Quenched free energy of a disordered three-state Potts chain in fields

Each site of an infinite chain has one of three colours. A step adds a site, with weight u, v or w for its colour, times x if it repeats the last one. Steps are independently of type A with (x, w) = (6, 1) or B with (x, w) = (4, 2), equally likely, and u = 1 and v = 1 throughout. Bound γ = lim ⟨ln Z⟩/N = −βf per step.

Bounds are rounded outwards (lower ones down, upper ones up), as are the least and greatest ratios below. Gaps come from the printed numbers.

The state is the last colour. From the old state (row) to the new (column), the transfer matrices are A = [6 1 1; 1 6 1; 1 1 6] and B = [4 1 2; 1 4 2; 1 1 8].

By Jensen, averaging Z itself bounds γ from above: (1/2)A + (1/2)B = [10 2 3; 2 10 3; 2 2 14]/2 has the characteristic polynomial λ³ − 17λ² + 91λ − 156 and top eigenvalue (13 + √13)/2 ≈ 8.3028, so γ ≤ 2.1166. Multiplying each type's matrix by some c > 0 only adds ⟨ln c⟩ to γ, but can improve this annealed bound (Morita). Annealing shifts the types' frequencies to 0.467 and 0.533, and c = (8, 7) counters that. It gives [76 15 22; 15 76 22; 15 15 104]/2, with eigenvalue 62, and subtracting (1/2) ln 8 + (1/2) ln 7 leaves γ ≤ 2.1145. Such weights on runs of 2, 3 and 4 steps give 2.114401, 2.1143830 and 2.1143775. From below, ln Z is convex in the entries' logarithms, so each entry may be replaced by its geometric mean: [4.8990 1 1.4142; 1 4.8990 1.4142; 1 1 6.9282] has eigenvalue 8.1724, and γ ≥ 2.1007.

End the product of matrices with the column e = (1, 1, 2), which doesn't change γ. A step M after the k steps W multiplies Z by a weighted mean of the ratios of WMe's components to We's, whatever came earlier. So the mean logarithms of the least and greatest ratio bound γ.
k = 0: Ae = (9, 9, 14): 7 to 9; Be = (9, 9, 18): 9. So (1/2) ln 7 + (1/2) ln 9 ≤ γ ≤ ln 9, or 2.071 ≤ γ ≤ 2.198.
k = 1: AAe = (77, 77, 102): 51/7 to 77/9; ABe = (81, 81, 126): 9; BAe = (73, 73, 130): 65/9 to 73/9; BBe = (81, 81, 162): 9. So (1/4) ln(51/7) + (1/2) ln 9 + (1/4) ln(65/9) ≤ γ ≤ (1/4) ln(77/9) + (1/2) ln 9 + (1/4) ln(73/9), or 2.089 ≤ γ ≤ 2.159.
k = 2: AAAe = (641, 641, 766): 383/51 to 641/77; AABe = (693, 693, 918): 9; ABAe = (641, 641, 926): 463/63 to 641/81; ABBe = (729, 729, 1134): 9; BAAe = (589, 589, 970): 97/13 to 589/73; BABe = (657, 657, 1170): 9; BBAe = (625, 625, 1186): 593/81 to 625/81; BBBe = (729, 729, 1458): 9. So 2.100 ≤ γ ≤ 2.139.
k = 3: AAAAe = (5253, 5253, 5878): 7.673 to 8.196; AAABe = (5769, 5769, 6894): 9; AABAe = (5413, 5413, 6838): 7.448 to 7.811; AABBe = (6237, 6237, 8262): 9; ABAAe = (5093, 5093, 6998): 7.557 to 7.946; ABABe = (5769, 5769, 8334): 9; ABBAe = (5561, 5561, 8366): 7.377 to 7.629; ABBBe = (6561, 6561, 10206): 9; BAAAe = (4737, 4737, 7410): 741/97 to 8.043; BAABe = (5301, 5301, 8730): 9; BABAe = (5057, 5057, 8690): 869/117 to 7.698; BABBe = (5913, 5913, 10530): 9; BBAAe = (4885, 4885, 8938): 7.536 to 977/125; BBABe = (5625, 5625, 10674): 9; BBBAe = (5497, 5497, 10738): 7.364 to 7.541; BBBBe = (6561, 6561, 13122): 9. The unrounded ratios give 2.106 ≤ γ ≤ 2.128.

Gaps are relative to the plain annealed bound's excess over the last row's midpoint, 0.0022.
k | sequences | γ ≥ | γ ≤ | gap | time
3 | 16 | 2.106 | 2.128 | 1000% | <0.01 s
4 | 32 | 2.109 | 2.122 | 591% | <0.01 s
5 | 64 | 2.1117 | 2.1186 | 314% | <0.01 s
6 | 128 | 2.1129 | 2.1167 | 173% | <0.01 s
7 | 256 | 2.1135 | 2.1157 | 100% | <0.01 s
8 | 512 | 2.1139 | 2.1152 | 59% | <0.01 s
10 | 2,048 | 2.11422 | 2.11461 | 18% | 0.01 s
12 | 8,192 | 2.11432 | 2.11445 | 5.9% | 0.04 s
14 | 32,768 | 2.114360 | 2.114398 | 1.7% | 0.1 s
16 | 131,072 | 2.114370 | 2.114382 | 0.55% | 0.5 s
18 | 524,288 | 2.1143733 | 2.1143771 | 0.17% | 2 s

The periodic chain AB = [26 11 22; 11 26 22; 11 11 52] grows at 2.1079 per step, below γ. Long pure stretches, with eigenvalues 8 and 9, give 2.1383, above γ.